Conditions for an energy difference from 2-RDM bounds: H₆⁻ on a square lattice with spacing 2.20 Å

H₆⁻, on the sites (0,0), (1,0), (1,1), (1,2), (2,1), (3,1) of a square lattice with spacing 2.20 Å. We keep all 7 electrons, in 6 localized ROHF/cc-pVDZ orbitals of the doublet. Filled in the mean field: 1 = σ(H5–H6), 2 = σ(H2–H3), 3 = σ(H3–H4). Half filled: 4 = s(H1). Empty: 5 = σ*(H5–H6), 6 = σ*(H2–H3–H4).

H = Σ h_pq E_pq + ½ Σ (pq|rs)(E_pq E_rs − δ_qr E_ps), where E_pq = a_p†a_q + b_p†b_q, and a and b annihilate up and down electrons. Our bounds are for this finite model, defined by these rounded integrals, with h_pq = h_qp, (pq|rs) = (qp|rs) = (rs|pq) and all others zero. Repulsion integrals under 12 were replaced by their mean field. All energies are in millihartree.
h11 = −1287, h22 = −1424, h33 = −1334, h44 = −1188, h55 = −1264, h66 = −1337, h12 = −22, h13 = −24, h14 = 5, h15 = −130, h16 = −14, h23 = −82, h24 = 16, h25 = 12, h26 = 18, h34 = 7, h35 = −9, h36 = 76, h45 = 6, h46 = −11, h56 = −40
(11|11) = 400, (11|22) = 144, (11|33) = 147, (11|44) = 92, (11|55) = 401, (11|66) = 147, (22|22) = 385, (22|33) = 195, (22|44) = 232, (22|55) = 173, (22|66) = 321, (33|33) = 391, (33|44) = 132, (33|55) = 176, (33|66) = 327, (44|44) = 578, (44|55) = 106, (44|66) = 178, (55|55) = 450, (55|66) = 183, (66|66) = 407
(15|15) = 164, (23|23) = 25, (24|24) = 25, (25|25) = 17, (26|26) = 108, (35|35) = 18, (36|36) = 114, (56|56) = 13
(11|15) = −30, (11|16) = 14, (11|23) = 15, (11|24) = −14, (11|25) = 38, (11|35) = 40, (11|45) = −15, (11|56) = 17, (22|15) = 36, (22|24) = −29, (22|25) = −45, (22|26) = 66, (22|36) = −75, (22|45) = 12, (22|46) = −15, (33|15) = 37, (33|24) = −18, (33|26) = −72, (33|34) = 18, (33|35) = −45, (33|36) = 63, (33|46) = 30, (44|15) = 15, (44|24) = 78, (44|25) = −19, (44|26) = 23, (44|34) = −26, (44|36) = −28, (44|45) = 22, (44|46) = −31, (55|15) = 37, (55|16) = 16, (55|23) = 20, (55|24) = −18, (55|25) = 41, (55|35) = 43, (55|36) = −13, (55|45) = −15, (55|56) = 24, (66|15) = 41, (66|23) = 27, (66|24) = −33, (66|25) = −33, (66|26) = −42, (66|35) = −33, (66|36) = −48, (66|46) = 18
(12|15) = 25, (13|15) = 27, (15|56) = 12, (23|26) = −38, (23|36) = −36, (23|56) = 17, (25|26) = −14, (25|36) = 19, (26|35) = 19, (26|46) = −28, (26|56) = −25, (34|36) = 20, (35|36) = −13, (36|56) = −24

Let Δ be the energy of the lowest quartet with 7 electrons less that of the lowest doublet with 7, which is a spin gap within these orbitals. The difference of two lower bounds only estimates Δ. A rigorous window takes each lower bound against the other state's upper bound, so its width is the sum of the two gaps. Which conditions narrow it? The variational 2-RDM (two-electron reduced density matrix) lower bound, or bootstrap, is a semidefinite program. Its unknowns are the one- and two-body moments (expectation values), and it minimizes ⟨H⟩ under conditions that the true state meets. The moments that it finds, the minimizer, need not be those of any state. They can be taken real, and averaged over spin rotations. For an open shell, averaging over rotations makes the program smaller but the bound weaker. We start with the sum rules ⟨N⟩ = 7, ⟨E_pq N⟩ = 7⟨E_pq⟩ and ⟨S²⟩ = ¾ for the doublet, or ⟨N⟩ = 7, ⟨E_pq N⟩ = 7⟨E_pq⟩ and ⟨S²⟩ = 15/4 for the quartet, and with ⟨O†O⟩ ≥ 0 for every O that removes two electrons (the P condition), adds two (Q) or moves one (G). At each step we try further conditions, going on to larger ones, up to a limit, if none gains much. We shortlist them by their results, and from that list keep for both states the cheapest that narrows the window at least nine tenths as much as the best. Where a cost differs between the states we give the larger.

For orbital 1, say, α1 = a1†a1, β1 = b1†b1, α1′ = 1 − α1, n1 = E11, m1 = 2 − n1, q1 = n1 − 1, S1 is its spin, and z1, s1 and d1 project on zero, single and double occupation. Numbers are computed in floating point unless they are called proved. Proved bounds are rounded outwards. Unproved energies and gains can be off by 1 in their last digit, as we round them so that they add up. Working uses the printed numbers, an expectation value given without working uses the unrounded moments, and a 0 may be a small number rounded.

The upper bounds come from trial states. Their main configurations are given as the number of electrons in each orbital, with their weights rounded down.
With 7 electrons, the lowest doublet eigenvector is at −5467.269, with 222100 65.7%, 022120 15.7%, 220102 4.2%, 202102 3.4%, 211111 2.2%, 122110 1.3%.
With 7 electrons, the lowest quartet eigenvector is at −5435.846, with 122110 80.1%, 120112 4.2%, 102112 4.1%, 221110 2.5%, 212110 1.5%, 211111 1.4%.
They put Δ at 31.423.

Step 1. P, Q and G leave gaps of 40.664 and 34.903. So the difference of the two lower bounds has an error of +5.761, and the window on Δ has width 75.567.

We look at the doublet. We show a few of the moments, rounded, in units of 10⁻³. We mostly pick ones that differ a lot from the trial state's, or that a test below depends on.
moment | meaning | trial state | minimizer
d5 | σ*(H5–H6) doubly occupied | 185 | 112
z1 | σ(H5–H6) empty | 179 | 167
S2·S4 | spin correlation of σ(H2–H3) and s(H1) | 6 | −112
S4·S6 | spin correlation of s(H1) and σ*(H2–H3–H4) | −8 | −162
E42 | an electron from σ(H2–H3) to s(H1) | 11 | 105
E64 | an electron from s(H1) to σ*(H2–H3–H4) | −18 | 72
E53n5 | an electron from σ(H3–H4) to σ*(H5–H6), times electrons in σ*(H5–H6) | 7 | −43
Against the trial state, the minimizer changes the terms of H that move no electrons by +51.31. Among the others, it saves most on moving an electron from σ(H2–H3) to s(H1) (−26.38), then an electron from s(H1) to σ*(H2–H3–H4) (−15.70), then an electron from σ(H3–H4) to σ*(H5–H6) (−14.18).

To find the numbered tests, we scan thousands of simple inequalities at the minimizer, and pick a few that it breaks, favouring short ones with a large estimated gain. For contrast, we sometimes add one that it meets.

Erdahl's T1 condition is ⟨O†O + OO†⟩ ≥ 0 for any sum O of products of three annihilators. The three-body terms cancel.
(1) This tests the amplitude for moving an electron from s(H1) to σ*(H5–H6) with the T1 operators u = a1a5b5, v = a1b3a5 and w = a1a4b5, writing (u,v) for ⟨u†v + vu†⟩.
(u,u) = ⟨α1α5β5 + α1′α5′β5′⟩ = ⟨½ m1 + d5 − ½ m1n5⟩ = ½(394) + 112 − ½(697) = −39.5, which is already impossible
(v,v) = ⟨α1β3α5 + α1′β3′α5′⟩ = ⟨½ n5 + ¼ m1m3 − ¼ m1n5 − ¼ m3n5 − ⅓ S1·S3 + ⅓ S1·S5 − ⅓ S3·S5⟩ = ½(647) + ¼(91) − ¼(697) − ¼(328) − ⅓(−16) + ⅓(−1) − ⅓(−8) ≈ 98
(w,w) = ⟨α1α4β5 + α1′α4′β5′⟩ = ⟨¼ m1 + ¼ n5 − ¼ m1q4 − ¼ m1n5 + ¼ q4n5 + ⅓ S1·S4 − ⅓ S1·S5 − ⅓ S4·S5⟩ = ¼(394) + ¼(647) − ¼(−10) − ¼(697) + ¼(11) + ⅓(19) − ⅓(−1) − ⅓(−50) ≈ 115
(u,v) = ⟨b5†b3α1′ − b5†b3α5⟩ = ⟨−½ E53n5 + ⅓ E53m1 − ⅙ E51E13⟩ = −½(−43) + ⅓(10) − ⅙(−32) ≈ 30
(u,w) = ⟨−a5†a4α1′ + a5†a4β5⟩ = ⟨½ E54n5 − ⅙ E54m1 − ⅙ E51E14⟩ = ½(22) − ⅙(−90) − ⅙(−73) ≈ 38
(v,w) = ⟨−a4†b5†b3a5⟩ = ⟨−⅙ E43n5 − ⅓ E53E45⟩ = −⅙(7) − ⅓(−63) ≈ 19.8
For O = 4u − v − w, (O,O) = 16(−39.5) + 98 + 115 − 8(30) − 8(38) + 2(19.8) ≈ −923, which is impossible. The trial state gives 118.

(2) X = n5 − m1, the electrons in σ(H5–H6) and σ*(H5–H6) less 2, takes integer values, so X² ≥ X.
⟨X⟩ = ⟨n5 − m1⟩ = 647 − 394 = 253
⟨X²⟩ = ⟨m1 + n5 + 2 z1 + 2 d5 − 2 m1n5⟩ = 394 + 647 + 2(167) + 2(112) − 2(697) = 205
⟨½X(X − 1)⟩ = ½(205) − ½(253) = −24, which is impossible. The trial state gives 8.4. Mixing in 24/32.4 ≈ 74% of the trial state would repair it, so alone it can close at most that much of the gap.

We look at the quartet.
moment | meaning | trial state | minimizer
q1 | excess electrons in σ(H5–H6) | 70 | 435
s1 | σ(H5–H6) singly occupied | 923 | 345
S1·S4 | spin correlation of σ(H5–H6) and s(H1) | 228 | 119
E42 | an electron from σ(H2–H3) to s(H1) | 19 | 85
E51² | a pair from σ(H5–H6) to σ*(H5–H6) | −6 | −325
Against the trial state, the minimizer changes the terms of H that move no electrons by +80.24. Among the others, it saves most on moving a pair from σ(H5–H6) to σ*(H5–H6) (−52.38), then an electron from σ(H2–H3) to s(H1) (−16.14).

(3) The spin of s(H1) can couple to σ(H5–H6) only while that holds one electron, and S1·S4 is −¾ in a singlet and ¼ in a triplet. So S1·S4 ≤ ¼ s1.
⟨¼ s1 − S1·S4⟩ = ¼(345) − 119 ≈ −33, which is impossible. The trial state gives 3.1.

T2 is like T1, but for products of a creator followed by two annihilators. T2′ extends T2 by letting each of its two squares add its own single annihilators, on any of the same orbitals, to O. Braces limit O to some orbitals. Three sets in braces give the orbitals for each of O's three factors. Doublet or quartet limits O to that spin. We can ask that a few orbitals have a positive reduced density matrix, with only the electron numbers and spins that the other orbitals can complete. Its higher moments are new unknowns, shared with any other condition on those orbitals.
A condition's cost is its number of Lagrange multipliers: one for an equation or inequality, and r(r + 1)/2 for each spin block with r rows, which makes 2034 for P, Q and G. Its gain is the rise in the bound when we add it and solve again.
To search for good orbitals for a type of condition, we estimate the gains of many choices for one state, solve with up to three of the most promising, and list the best for that state. Other candidates may just take the orbitals of a numbered test. In all we solve with 26 conditions, and list 12. From a long list like this one we also drop some at random, but never the best of all for that state.
condition | cost | doublet's gain | quartet's gain | error | width
(1) alone | 1 | 4.080 | 0.900 | +2.581 | 70.587
(2) alone | 1 | 0.452 | 0.157 | +5.466 | 74.958
density matrix of {1,5} | 15 | 2.165 | 1.335 | +4.931 | 72.067
density matrix of {1,4} | 15 | 0.010 | 0.313 | +6.064 | 75.244
T1 on {1}{5}{3,4,5} | 18 | 4.636 | 2.025 | +3.150 | 68.906
T2 on {1,5} | 39 | 0.005 | 0.000 | +5.756 | 75.562
T2′ on {1,4} | 81 | 0.001 | 0.067 | +5.827 | 75.499
quartet T2 on {1,2,3,4,6}†{2,6}{4,6} | 120 | 1.039 | 0.000 | +4.722 | 74.528
T2 on {3,6}†{4,5}{4,6} | 126 | 0.515 | 0.422 | +5.668 | 74.630
T1 on {2,3,4,6} | 220 | 10.319 | 7.530 | +2.972 | 57.718
T2 on {2,3,6}†{4}{3,4,5,6} | 276 | 1.596 | 0.854 | +5.019 | 73.117
T2′ on {3,4,6}†{4}{4,5,6} | 297 | 0.931 | 0.797 | +5.627 | 73.839
We keep T1 on {2,3,4,6}, and the gaps become 30.345 and 27.373.

Step 2. The doublet has the larger gap.
moment | meaning | trial state | minimizer
d5 | σ*(H5–H6) doubly occupied | 185 | 128
S4·S5 | spin correlation of s(H1) and σ*(H5–H6) | −3 | −102
S4·S6 | spin correlation of s(H1) and σ*(H2–H3–H4) | −8 | −142
E42 | an electron from σ(H2–H3) to s(H1) | 11 | 56
E52n5 | an electron from σ(H2–H3) to σ*(H5–H6), times electrons in σ*(H5–H6) | 6 | −52

The negative eigenvalues of the whole T1 matrix, over spin orbitals, add up to −1422 in those units, with most weight on products of the orbitals 155 (8%), 346 (7%), 156 (6%) and 256 (5%). Those of T2 add up to −6305, led by 6†46 (3%), 4†36 (3%), 4†26 (3%) and 1†15 (2%).

(4) This tests the amplitude for moving an electron from σ(H2–H3) to σ*(H5–H6) with the T1 operators u = a1a5b5 and v = a1b2a5.
(u,u) = ⟨α1α5β5 + α1′α5′β5′⟩ = ⟨½ m1 + d5 − ½ m1n5⟩ = ½(463) + 128 − ½(764) = −22.5, which is already impossible
(v,v) = ⟨α1β2α5 + α1′β2′α5′⟩ = ⟨½ n5 + ¼ m1m2 − ¼ m1n5 − ¼ m2n5 − ⅓ S1·S2 + ⅓ S1·S5 − ⅓ S2·S5⟩ = ½(639) + ¼(130) − ¼(764) − ¼(263) − ⅓(−7) + ⅓(8) − ⅓(−28) ≈ 110
(u,v) = ⟨b5†b2α1′ − b5†b2α5⟩ = ⟨−½ E52n5 + ⅓ E52m1 − ⅙ E51E12⟩ = −½(−52) + ⅓(34) − ⅙(−27) ≈ 42
For O = 3u − v, (O,O) = 9(−22.5) + 110 − 6(42) = −344.5, which is impossible. The trial state gives 60. So alone it can close at most 344.5/404.5 ≈ 85% of the gap.

We solve with 19 conditions, and list 8.
condition | cost | doublet's gain | quartet's gain | error | width
(4) alone | 1 | 1.923 | 0.303 | +1.352 | 55.492
T2′ on {1,2} | 81 | 0.000 | 0.000 | +2.972 | 57.718
T2 on {3,4,5,6}†{4}{4,5} | 88 | 0.620 | 0.402 | +2.754 | 56.696
T2 on {1,2,3,6}†{4}{4,5} | 88 | 0.166 | 0.426 | +3.232 | 57.126
density matrix of {1,2,5} | 104 | 3.087 | 2.168 | +2.053 | 52.463
T1 on {1,2,3,5} | 220 | 5.362 | 2.698 | +0.308 | 49.658
T1 on {1,2}{1,5}{1,3,4,5} | 238 | 6.773 | 3.507 | −0.294 | 47.438
quartet T2 on {2,3,4,5}†{1,3,5}{2,3,5} | 300 | 0.851 | 0.000 | +2.121 | 56.867
We keep T1 on {1,2}{1,5}{1,3,4,5}, and the gaps become 23.572 and 23.866.

Step 3. The quartet has the larger gap.
moment | meaning | trial state | minimizer
n6 | electrons in σ*(H2–H3–H4) | 250 | 590
s1 | σ(H5–H6) singly occupied | 923 | 613
m2q4 | holes in σ(H2–H3) times excess electrons in s(H1) | −4 | 61
E54 | an electron from s(H1) to σ*(H5–H6) | −5 | −39
E51² | a pair from σ(H5–H6) to σ*(H5–H6) | −6 | −173

(5) This tests the amplitude for moving an electron from s(H1) to σ*(H5–H6) with the T1 operators u = a2a4b4, v = a2a4b5 and w = a2b4a5.
(u,u) = ⟨α2α4β4 + α2′α4′β4′⟩ = ⟨½ + ½ q4 − ½ s4 − ½ m2q4⟩ = 31
(v,v) = ⟨α2α4β5 + α2′α4′β5′⟩ = ⟨¼ + ¼ q4 + ¼ q5 − ¼ m2q4 − ¼ m2q5 + ¼ q4q5 + ⅓ S2·S4 − ⅓ S2·S5 − ⅓ S4·S5⟩ = 158
(w,w) = ⟨α2β4α5 + α2′β4′α5′⟩ = ⟨¼ + ¼ q4 + ¼ q5 − ¼ m2q4 − ¼ m2q5 + ¼ q4q5 − ⅓ S2·S4 + ⅓ S2·S5 − ⅓ S4·S5⟩ = 174
(u,v) = ⟨−b5†b4α2′ + b5†b4α4⟩ = ⟨½ E54 − ½ E54m4 − ⅓ E54m2 + ⅙ E52E24⟩ = −50
(u,w) = ⟨a5†a4α2′ − a5†a4β4⟩ = ⟨−½ E54 + ½ E54m4 + ⅙ E54m2 + ⅙ E52E24⟩ = 45
(v,w) = ⟨−a4†b5†b4a5⟩ = ⟨⅔ S4·S5⟩ = 93
For O = 2u + v − w, (O,O) = 4(31) + 158 + 174 + 4(−50) − 4(45) − 2(93) = −110, which is impossible. The trial state gives 48.

We solve with 32 conditions, and list 11.
condition | cost | doublet's gain | quartet's gain | error | width
T2 on {1,2} | 39 | 0.000 | 0.000 | −0.294 | 47.438
quartet T2 on {1,2,3} | 45 | 0.000 | 0.000 | −0.294 | 47.438
T2′ on {1,4} | 81 | 0.000 | 0.000 | −0.294 | 47.438
T2 on {1,2,3,6}†{4}{4,5} | 88 | 0.097 | 0.476 | +0.085 | 46.865
(5) for every choice of orbitals | 120 | 0.138 | 0.359 | −0.073 | 46.941
T1 on {2,4,5,6} | 220 | 1.871 | 1.487 | −0.678 | 44.080
density matrices of {1,2,3}, {1,3,4} and {1,4,6} | 312 | 0.578 | 2.619 | +1.747 | 44.241
T1 on {2,3,4,5,6} | 875 | 6.906 | 5.797 | −1.403 | 34.735
density matrices of {2,3,4,5} and {2,3,5,6} | 1692 | 7.817 | 10.668 | +2.557 | 28.953
T2′ on {2,4,5,6}†{4,6}{2,3,4} | 1695 | 1.714 | 2.190 | +0.182 | 43.534
T2 on {1,2,3,4,6}†{3,4}{1,4,5} | 1865 | 0.755 | 1.574 | +0.525 | 45.109
We keep the density matrices of {2,3,4,5} and {2,3,5,6}, and the gaps become 15.755 and 13.198. The window is narrower, but the two errors cancel less well than before.

Step 4. The doublet has the larger gap.
moment | meaning | trial state | minimizer
d6 | σ*(H2–H3–H4) doubly occupied | 105 | 112
m3 | holes in σ(H3–H4) | 159 | 293
m3n6 | holes in σ(H3–H4) times electrons in σ*(H2–H3–H4) | 265 | 379
S4·S6 | spin correlation of s(H1) and σ*(H2–H3–H4) | −8 | −162
E64 | an electron from s(H1) to σ*(H2–H3–H4) | −18 | 27

(6) An odd number of electrons in s(H1) leaves a net spin. With Y = q4 and T = S4 + 2 S6, Y + 2Tz is odd, so its square is at least 1, and averaging over rotations gives 3Y² + 4T² ≥ 3.
⟨Y²⟩ = ⟨1 − s4⟩ = 1000 − 930 = 70
⟨T²⟩ = ⟨¾ s4 + 3 s6 + 4 S4·S6⟩ = ¾(930) + 3(181) + 4(−162) = 592.5
⟨3Y² + 4T² − 3⟩ = 3(70) + 4(592.5) − 3000 = −420, which is impossible. The trial state gives 586. So alone it can close at most 420/1006 ≈ 42% of the gap.

(7) This tests the amplitude for moving an electron from σ(H2–H3) to σ(H3–H4) with the T1 operators u = a3a4a6, v = a2a4a6 and w = a2a4a5.
(u,u) = ⟨α3α4α6 + α3′α4′α6′⟩ = ⟨¼ m3 + ¼ n6 − ¼ m3q4 − ¼ m3n6 + ¼ q4n6 + ⅓ S3·S4 + ⅓ S3·S6 + ⅓ S4·S6⟩ = 5
(v,v) = ⟨α2α4α6 + α2′α4′α6′⟩ = ⟨¼ m2 + ¼ n6 − ¼ m2q4 − ¼ m2n6 + ¼ q4n6 + ⅓ S2·S4 + ⅓ S2·S6 + ⅓ S4·S6⟩ = 10
(w,w) = ⟨α2α4α5 + α2′α4′α5′⟩ = ⟨¼ m2 + ¼ n5 − ¼ m2q4 − ¼ m2n5 + ¼ q4n5 + ⅓ S2·S4 + ⅓ S2·S5 + ⅓ S4·S5⟩ = 132
(u,v) = ⟨−a3†a2 + a3†a2α4 + a3†a2α6⟩ = ⟨−⅓ E32 + ⅙ E32q4 + ⅙ E32n6 − ⅙ E42E34 − ⅙ E62E36⟩ = 7
(u,w) = ⟨a3†a6†a5a2⟩ = ⟨⅙ E32E65 − ⅙ E62E35⟩ = −21
(v,w) = ⟨−a6†a5α2′ + a6†a5α4⟩ = ⟨⅙ E65 − ⅙ E65m2 + ⅙ E65q4 − ⅙ E62E25 − ⅙ E45E64⟩ = 24
For O = 4u − 3v + w, (O,O) = 16(5) + 9(10) + 132 − 24(7) + 8(−21) − 6(24) = −178, which is impossible. The trial state gives 737. So alone it can close at most 178/915 ≈ 19% of the gap.

We solve with 21 conditions, and list 11.
condition | cost | doublet's gain | quartet's gain | error | width
(6) alone | 1 | 0.103 | 0.000 | +2.454 | 28.850
(7) alone | 1 | 0.135 | 0.000 | +2.422 | 28.818
(7) with any coefficients | 6 | 0.135 | 0.000 | +2.422 | 28.818
density matrix of {4,6} | 15 | 0.123 | 0.000 | +2.434 | 28.830
density matrices of {1,4,6}, {2,4,6}, {3,4,6} and {4,5,6} | 416 | 1.999 | 1.446 | +2.004 | 25.508
density matrices of {1,2,3}, {1,3,6}, {1,4,6} and {3,4,6} | 416 | 1.492 | 2.160 | +3.225 | 25.301
T2 on {3,4,6} | 423 | 0.525 | 0.000 | +2.032 | 28.428
all of T1 | 2695 | 7.852 | 7.666 | +2.371 | 13.435
T2′ on {2,3,4,6} | 2928 | 1.144 | 0.388 | +1.801 | 27.421
T2 on {1,2,3,4,6}†{5,6}{1,2,3,4} | 4060 | 1.780 | 0.880 | +1.657 | 26.293
quartet T2 | 4095 | 3.955 | 1.367 | −0.031 | 23.631
We keep all of T1, and the gaps become 7.903 and 5.532.

Step 5. The doublet has the larger gap. The unit is now 10⁻⁴.
moment | meaning | trial state | minimizer
d6 | σ*(H2–H3–H4) doubly occupied | 1046 | 1094
m3n6 | holes in σ(H3–H4) times electrons in σ*(H2–H3–H4) | 2651 | 3278
S1·S4 | spin correlation of σ(H5–H6) and s(H1) | 28 | 260
S4·S6 | spin correlation of s(H1) and σ*(H2–H3–H4) | −78 | −1038
E42 | an electron from σ(H2–H3) to s(H1) | 112 | 279

(8) This tests the amplitude for moving an electron from σ(H3–H4) to σ*(H2–H3–H4) with the T2 operators u = b6†a4a6, v = b5†a4a5 and w = b3†a4a6.
(u,u) = ⟨α4α6β6′ + α4′α6′β6⟩ = ⟨½ n6 − d6 + ⅔ S4·S6⟩ = −29, which is already impossible
(v,v) = ⟨α4α5β5′ + α4′α5′β5⟩ = ⟨½ n5 − d5 + ⅔ S4·S5⟩ = 660
(w,w) = ⟨β3′α4α6 + β3α4′α6′⟩ = ⟨½ − ¼ m3 − ½ q4 − ¼ n6 + ¼ m3q4 + ¼ m3n6 + ¼ q4n6 + ⅓ S3·S4 + ⅓ S3·S6 + ⅓ S4·S6⟩ = 3869
(u,v) = ⟨−a5†b6†b5a6⟩ = ⟨⅔ S5·S6⟩ = −188
(u,w) = ⟨b6†b3 − b6†b3α4 − b6†b3α6⟩ = ⟨⅙ E63 − ½ E63n6 − ⅓ E63q4 − ⅙ E43E64⟩ = −555
(v,w) = ⟨−a6†b5†b3a5⟩ = ⟨−⅙ E63n5 − ⅓ E53E65⟩ = −8
For O = 7u + 2v + w, (O,O) = 49(−29) + 4(660) + 3869 + 28(−188) + 14(−555) + 4(−8) = −7978, which is impossible. The trial state gives 7388.

(9) An odd number of electrons in σ(H2–H3), σ(H3–H4), s(H1) and σ*(H2–H3–H4) leaves a net spin. With Y = m2 + m3 − q4 − n6 and T = S2 + S3 + S4 + S6, Y + 2Tz is odd, so 3Y² + 4T² ≥ 3.
⟨Y²⟩ = ⟨1 + m2 + m3 + n6 + 2 z2 + 2 z3 − s4 + 2 d6 + 2 m2m3 − 2 m2q4 − 2 m2n6 − 2 m3q4 − 2 m3n6 + 2 q4n6⟩ = 899
⟨T²⟩ = ⟨¾ s2 + ¾ s3 + ¾ s4 + ¾ s6 + 2 S2·S3 + 2 S2·S4 + 2 S2·S6 + 2 S3·S4 + 2 S3·S6 + 2 S4·S6⟩ = 6420
⟨3Y² + 4T² − 3⟩ = 3(899) + 4(6420) − 30000 = −1623, which is impossible. The trial state gives 2798. So alone it can close at most 1623/4421 ≈ 37% of the gap.

(10) Let T = S2 + S4 + S6, the spin of σ(H2–H3), s(H1) and σ*(H2–H3–H4), and X = s4 − s2 − s6. If just 4 is singly occupied, X = 1 and a spin is left over, so T² ≥ ¾. Otherwise X ≤ 0. So T² ≥ ¾X.
⟨T² − ¾X⟩ = ⟨(3/2) s2 + (3/2) s6 + 2 S2·S4 + 2 S2·S6 + 2 S4·S6⟩ = (3/2)(848) + (3/2)(1326) + 2(−169) + 2(21) + 2(−1038) = 889, so it holds. The trial state gives 1518.

We solve with 13 conditions, and list 9.
condition | cost | doublet's gain | quartet's gain | error | width
(9) alone | 1 | 0.078 | 0.000 | +2.293 | 13.357
density matrices of {1,2,3}, {2,4,6}, {3,4,6} and {4,5,6} | 416 | 0.509 | 0.537 | +2.399 | 12.389
density matrix of {2,3,4,6} | 846 | 2.116 | 1.275 | +1.530 | 10.044
quartet T2 on {1,2,3,4,6} | 1275 | 0.613 | 0.011 | +1.769 | 12.811
quartet T2 on {1,2,3,4,6}†{1,3,5,6}{2,3,5,6} | 1275 | 0.715 | 0.222 | +1.878 | 12.498
T2 on {1,2,3,5} | 2380 | 0.337 | 0.083 | +2.117 | 13.015
T2 on {3,4,5,6} | 2380 | 0.318 | 0.000 | +2.053 | 13.117
T2 on {1,2,3}†{2,3,4}{1,2,3,4,5,6} | 3987 | 0.361 | 0.096 | +2.106 | 12.978
T2′ on {1,2,3,4,5}†{2,3,5,6}{1,2,3,5,6} | 10053 | 2.074 | 1.449 | +1.746 | 9.912
We keep the density matrix of {2,3,4,6}, and the gaps become 5.787 and 4.257.

In one more step we find no promising test that differs much from the earlier ones. We solve with 4 conditions, but the one that we would keep narrows the window by only 14%. We stop without it.

For comparison, P, Q and G would leave 10.082 and 10.351 with all of T1 at a cost of 2695, or 6.519 and 9.949 with all of T2′ at a cost of 30201.

For the member of the multiplet with Sz = S, which S₊ annihilates, instead of the average over rotations, P, Q and G alone would cost 5772 and leave an energy gap of 32.098 for the doublet and 3.649 for the quartet.

For the conditions that we kept, the Lagrange multipliers write H as a constant plus terms with nonnegative expectation values (a sum-of-squares certificate, too long to print). Rounding them and the trial states, checking in exact arithmetic and rounding the result outwards proves −5473.057 ≤ E(doublet) ≤ −5467.269 and −5440.104 ≤ E(quartet) ≤ −5435.846.
So 27.165 ≤ Δ ≤ 37.211.